Building Bazley's bound for ¹Σ⁺, ³Σ⁺ and ³Π in CHeH⁷⁺ (line with spacings R and 3R/2, R = 0.8 bohr)

Two electrons move in the continuum around fixed nuclei: He, H and C lie on a line in that order, with spacings R and 3R/2, where R = 0.8. In atomic units Ĥ = h₁ + h₂ + 1/r₁₂, with h = −∇²/2 − 2/r_He − 1/r_H − 6/r_C. Energies omit the nuclear repulsion, 2/0.8 + 6/1.2 + 12/2 = 13.5. The point group is C∞v, of whose rotations about the z axis only multiples of 45° are used to sort the states. In each of the sectors ¹Σ⁺ (totally symmetric), ³Σ⁺ and ³Π (transforming like x), the levels are E₀ ≤ E₁ ≤ …, with each multiplet counted once. Which configurations carry the lower bound on E₀?

Bounds are rounded outwards (lower ones down, upper ones up). Gaps and percentages come from the printed numbers.

The states of h below −2.62 are counted by the eigenvalues above 1 of its Birman–Schwinger kernel. Expanding that in 1518 Sturmians, with a bound on the rest, shows that eigenvalue number 19 is at most 0.958, so there are only 18: 8×σ + 4×π + δ. Gaussian orbitals |i⟩ approximate those, and 7×σ + 3×π + δ more, marked °, allow for correlation. Bounds on their residuals prove h ≥ Σ eᵢ|i⟩⟨i| − 2.62(1 − P), where P projects on all 33. These are the main ones used below, with their radius about the centre of charge, their mean inverse distance from each kind of centre (which shows where they sit) and their e:

orbital | √⟨r²⟩ | ⟨1/r_He⟩ | ⟨1/r_H⟩ | ⟨1/r_C⟩ | e
1σ | 0.642 | 0.50 | 0.84 | 6.00 | −19.838
2σ | 0.893 | 1.05 | 1.69 | 1.17 | −7.429
1π | 1.01 | 0.51 | 0.80 | 1.51 | −6.252
3σ | 1.32 | 0.85 | 0.79 | 1.35 | −5.889
4σ | 1.3 | 1.36 | 0.99 | 1.14 | −5.862
2π | 1.5 | 0.76 | 0.90 | 0.75 | −4.056
5σ | 1.7 | 0.76 | 1.07 | 0.74 | −3.750
6σ | 1.7 | 0.96 | 0.83 | 0.82 | −3.365
3π | 2.1 | 0.38 | 0.51 | 0.72 | −3.179
7σ | 2.5 | 0.30 | 0.40 | 0.73 | −2.964
4π | 2.0 | 0.68 | 0.62 | 0.59 | −2.736
5π° | 1.8 | 0.42 | 0.59 | 1.19 | −1.607
10σ° | 1.7 | 0.82 | 0.91 | 1.07 | −1.450
11σ° | 1.9 | 0.47 | 0.79 | 1.25 | −1.010
7π° | 0.82 | 0.50 | 0.83 | 4.04 | 7.414
14σ° | 0.79 | 0.57 | 0.96 | 4.27 | 7.867
15σ° | 0.79 | 0.49 | 0.81 | 9.46 | 13.403

Without repulsion a configuration has its bare energy, the sum of its e. A state with an electron outside P is only known to lie above −19.838 − 2.62 = −22.458, a ceiling on every bound from these orbitals. Bazley's projection restores part of the repulsion: by Cauchy–Schwarz, 1/r₁₂ is at least the operator that is (Q r₁₂ Q)⁻¹ on a set Q of configurations and 0 elsewhere, so that replacement lowers every level. A bound is set either by an eigenvalue of the matrix inside Q or by something left outside. Q starts from the lowest configuration. Each later step adds the lowest one outside if that holds the bound down, and otherwise the one that gains most at that step. The first few give a certificate: with their bare energies D on a diagonal and a rounded matrix M ≥ Q r₁₂ Q, completing squares in D + M⁻¹ − x leaves as many negative ones as there are eigenvalues below x. That is done with the exact M⁻¹ and shown rounded, without terms under 0.0005, and rounding M and x can leave it a little below the table's row for the same configurations. The conclusions use each table's last row, and not these short certificates.

¹Σ⁺ has 15·16/2 (σ⊗σ) + 7·8/2 (π⊗π) + 2·3/2 (δ⊗δ) = 151 configurations. From above, 128 correlated Gaussians give −36.0799, which leaves 3.5961 to recover from bare (1σ)².

added to Q | its bare energy | bound set by | E₀ ≥ | recovered
(1σ)² | −19.838 − 19.838 = −39.676 | Q's matrix | −36.935 | 76.2%
1σ 15σ° | −19.838 + 13.403 = −6.435 | Q's matrix | −36.868 | 78.1%
1σ 4σ | −19.838 − 5.862 = −25.700 | Q's matrix | −36.825 | 79.3%
1σ 2σ | −19.838 − 7.429 = −27.267 | Q's matrix | −36.782 | 80.5%
1σ 11σ° | −19.838 − 1.010 = −20.848 | Q's matrix | −36.751 | 81.3%
1σ 3σ | −19.838 − 5.889 = −25.727 | Q's matrix | −36.719 | 82.2%
1σ 7σ | −19.838 − 2.964 = −22.802 | Q's matrix | −36.672 | 83.5%
all 151 |  | Q's matrix | −36.337 | 92.9%

For the first three, with x = −36.837:

rows of M | rows of M⁻¹, to four decimals | diagonal of D + M⁻¹ − x
0.366  −0.063  −0.082 | 2.8490  0.4451  0.1790 | 0.0100
−0.063  0.425  −0.054 | 0.4451  2.4337  0.1167 | 32.8357
−0.082  −0.054  1.439 | 0.1790  0.1167  0.7095 | 11.8465

The quadratic form is about 32.836(v₂ + 0.014v₁ + 0.004v₃)² + 11.846(v₃ + 0.015v₁)² + 0.0013v₁². Outside Q nothing is below 1σ 2σ at −27.267, so E₀ ≥ −36.837, against the table's −36.825.

³Σ⁺ has 15·14/2 (σ⊗σ) + 7·6/2 (π⊗π) + 2·1/2 (δ⊗δ) = 127 configurations. From above, 256 correlated Gaussians give −26.3212, which leaves 0.9458 to recover from bare 1σ 2σ.

added to Q | its bare energy | bound set by | E₀ ≥ | recovered
1σ 2σ | −19.838 − 7.429 = −27.267 | Q's matrix | −26.421 | 89.4%
1σ 4σ | −19.838 − 5.862 = −25.700 | Q's matrix | −26.396 | 92.1%
1σ 3σ | −19.838 − 5.889 = −25.727 | Q's matrix | −26.379 | 93.9%
1σ 6σ | −19.838 − 3.365 = −23.203 | Q's matrix | −26.370 | 94.8%
1σ 10σ° | −19.838 − 1.450 = −21.288 | Q's matrix | −26.361 | 95.8%
2σ 3σ | −7.429 − 5.889 = −13.318 | Q's matrix | −26.357 | 96.2%
1σ 14σ° | −19.838 + 7.867 = −11.971 | Q's matrix | −26.354 | 96.5%
all 127 |  | Q's matrix | −26.328 | 99.3%

For the first three, with x = −26.38:

rows of M | rows of M⁻¹, to four decimals | diagonal of D + M⁻¹ − x
1.182  −0.313  0.276 | 0.9323  0.1637  −0.1841 | 0.0453
−0.313  1.449  −0.297 | 0.1637  0.7580  0.1587 | 1.4380
0.276  −0.297  1.134 | −0.1841  0.1587  0.9682 | 1.6212

The quadratic form is about 1.621(v₃ − 0.114v₁ + 0.098v₂)² + 1.422(v₂ + 0.128v₁)² + 0.0012v₁². Outside Q nothing is below 1σ 5σ at −23.588, so E₀ ≥ −26.38, against the table's −26.379.

³Π has 15·7 (σ⊗π) + 7·2 (π⊗δ) = 119 configurations. From above, 256 correlated Gaussians give −24.7959, which leaves 1.2941 to recover from bare 1σ 1π.

added to Q | its bare energy | bound set by | E₀ ≥ | recovered
1σ 1π | −19.838 − 6.252 = −26.090 | Q's matrix | −24.963 | 87.1%
1σ 3π | −19.838 − 3.179 = −23.017 | Q's matrix | −24.937 | 89.1%
1σ 5π° | −19.838 − 1.607 = −21.445 | Q's matrix | −24.906 | 91.5%
1σ 2π | −19.838 − 4.056 = −23.894 | Q's matrix | −24.888 | 92.9%
1σ 7π° | −19.838 + 7.414 = −12.424 | Q's matrix | −24.876 | 93.8%
1σ 4π | −19.838 − 2.736 = −22.574 | Q's matrix | −24.868 | 94.4%
1π 4σ | −6.252 − 5.862 = −12.114 | Q's matrix | −24.865 | 94.7%
all 119 |  | Q's matrix | −24.810 | 98.9%

For the first three, with x = −24.909:

rows of M | rows of M⁻¹, to four decimals | diagonal of D + M⁻¹ − x
0.888  −0.215  −0.147 | 1.2033  0.1908  0.1874 | 0.0223
−0.215  1.823  −0.476 | 0.1908  0.6311  0.2298 | 2.5231
−0.147  −0.476  1.429 | 0.1874  0.2298  0.7956 | 4.2596

The quadratic form is about 4.260(v₃ + 0.044v₁ + 0.054v₂)² + 2.511(v₂ + 0.072v₁)² + 0.0011v₁². Outside Q nothing is below 1σ 2π at −23.894, so E₀ ≥ −24.909, against the table's −24.906.

Taking out of the full Q every configuration with an orbital of one symmetry lowers the bounds by:

orbitals | ¹Σ⁺ | ³Σ⁺ | ³Π
σ | 3.339 (to bare (1σ)²) | 0.939 (to bare 1σ 2σ) | 1.280 (to bare 1σ 1π)
π | 0.106 | 0.006 | 1.280 (to bare 1σ 1π)
δ | 0.002 | under 0.001 | 0.014

The full bounds took 26 s. In the vector that attains each (uncertified), the slack comes from the projected repulsion and from replacing h by e. Those two parts reach from the unrounded bound up to that vector's own true energy, and so need not add up to the gap to the Gaussians' upper bound. That gap is also given relative to the ionization energy (the ion's ground energy, from a separate trial function, less this level's upper bound: −19.836 + 36.079 = 16.243 for ¹Σ⁺, −19.836 + 26.321 = 6.485 for ³Σ⁺, −19.836 + 24.795 = 4.959 for ³Π).

sector | leading weights | true − projected repulsion | ⟨h₁ + h₂⟩ − bare | gap
¹Σ⁺ | (1σ)² 0.995, 1σ 4σ 0.0015 | 3.5067 − 3.2440 = 0.2627 | 0.0100 | 0.2571 (1.6%)
³Σ⁺ | 1σ 2σ 0.950, 1σ 4σ 0.025, 1σ 3σ 0.022 | 0.8595 − 0.8564 = 0.0031 | 0.0038 | 0.0068 (0.10%)
³Π | 1σ 1π 0.976, 1σ 2π 0.012, 1σ 3π 0.0075 | 1.2173 − 1.2070 = 0.0103 | 0.0068 | 0.0141 (0.28%)